Can He₄H₂⁹⁺ as a piece of the body-centred cubic lattice hold together at any size?

Nuclei 1–6, of charges 2, 1, 2, 2, 2, 1, are fixed at (0,1,0), (0,1,2), (1,0,1), (2,1,0), (3,0,1) and (3,2,1), in units of a/√3. An electron in ℝ³, at distances r₁, …, r₆ from them, has H = −½Δ − 2/r₁ − 1/r₂ − 2/r₃ − 2/r₄ − 2/r₅ − 1/r₆ in atomic units. Does its ground energy E(a), plus the nuclear repulsion, ever fall below He⁺'s −2? If the charges are multiplied by t, below which t* does some size fall under the scaled atom's −2t²?

Bounds are rounded outwards (lower ones down, upper ones up), with coefficients of −1/a² rounded up and sizes after "up to" rounded down. The gap comes from the printed bounds.

The point group C₂ makes the sites within {1,5}, {2,6} and {3,4} equivalent. The repulsion is u/a with u = 16/1 + 12/1.15 + 4/1.63 + 9/1.91, which with exact distances is between 33.5 and 33.6. So He₄H₂⁹⁺ can be bound only where B = a(−2 − E) exceeds u.

Large a. For any vector field F, ‖∇ψ + Fψ‖² ≥ 0 shows that E is above the least value of W = potential + ½div F − ½F². Take F radial, of size Z(1 − r²/(0.5a)²), within 0.5a of each nucleus Z, and zero elsewhere. There the other charges Z′, at distances xa, attract by at most Φ/a + Gr/a², with Φ = Σ Z′/x and G = Σ Z′/(x(x − 0.5)). So W ≥ −Z²/2 − Φ/a − Gr/a² + (Z²r²/2 − 2Zr)/(0.5a)². Minimizing over r leaves −Z²/2 − Φ/a − (2 + 0.25G/Z)²/(0.5a²). Outside, W is harmonic, and it jumps up on leaving a sphere, so it is no lower. With exact distances and Φ and G rounded up, E is above the least of these:
site 1: Φ = 2/1 + 3/1.15 + 3/1.91 ≈ 6.17 and G = 2/(1×0.5) + 3/(1.15×0.655) + 3/(1.91×1.41) ≈ 9.08, giving −2 − 6.17/a − 19.7/a²;
site 2: Φ = 2/1 + 2/1.15 + 2/1.63 + 3/1.91 ≈ 6.53 and G = 2/(1×0.5) + 2/(1.15×0.655) + 2/(1.63×1.13) + 3/(1.91×1.41) ≈ 8.84, giving −0.5 − 6.53/a − 35.5/a²;
site 3: Φ = 5/1 + 2/1.15 + 1/1.63 ≈ 7.35 and G = 5/(1×0.5) + 2/(1.15×0.655) + 1/(1.63×1.13) ≈ 13.19, giving −2 − 7.35/a − 26.7/a².

Small a. E rises with a (Lieb–Simon) from the united atom's −50, so B ≤ u up to a = 33.5/48 ≥ 0.69. Birman–Schwinger floors carry that on. They keep one shell of Sturmians a site, and overstate the attraction by giving all later shells the next one's strength, 1/2:
E(0.69) ≥ −19.1 covers a ≤ 33.5/17.1, so up to 1.9.
From 1.9 on, the large-a formula gives B ≤ 22.4 ≤ 33.5. So no size of this He₄H₂⁹⁺ is bound. It takes one step with one shell (10 ms) and one step with 2 shells (10 ms).

Charges times t, at size a/t, have t² times the energy and t³ times the repulsion, so t* = sup B/u. (Below it the cluster beats one atom and bare nuclei, though it may still break up in other ways.) The floors below use 9 shells, or where starred Neumann bracketing with a sphere around each nucleus. Between rows E rises, and a²E lies above its chord, being a minimum of functions linear in a. That gives a ceiling on B throughout the stretch from the row before. The last column, from Gaussians, is uncertified.
a | E ≥ | B ≤ | B ≤, throughout | B ≈
0.25 | −25.17 | 5.80 | 6.30 | 5.79
0.5 | −16.55 | 7.28 | 7.28 | 7.27
0.75 | −12.49 | 7.87 | 7.87 | 7.86
1 | −10.12 | 8.12 | 8.12 | 8.10
1.25 | −8.556 | 8.20 | 8.20 | 8.17
1.5 | −7.457 | 8.19 | 8.22 | 8.15
2 | −6.034 | 8.07 | 8.21 | 7.97
2.5 | −5.191 | 7.98 | 8.09 | 7.76
3 | −4.681 | 8.05 | 8.07 | 7.59
4 | −4.182 | 8.73 | 8.73 | 7.42
5 | −3.995 | 9.98 | 9.98 | 7.37
6 | −3.905* | 11.43 | 11.43 | 7.36
7.5 | −3.427* | 10.71 | 11.43 | 7.35
Beyond 7.5, the large-a formula gives B ≤ 10.91. At a = 1.25 a Sturmian trial function has E ≤ −8.504, so B reaches 8.13. The ceiling 11.43 comes from 6 ≤ a ≤ 7.5, where B is really about 7.35, so most of the slack there is in the floors. So 8.13/33.6 ≤ t* ≤ 11.43/33.5, or t* is in [0.241, 0.342], a gap of 42% of the lower end.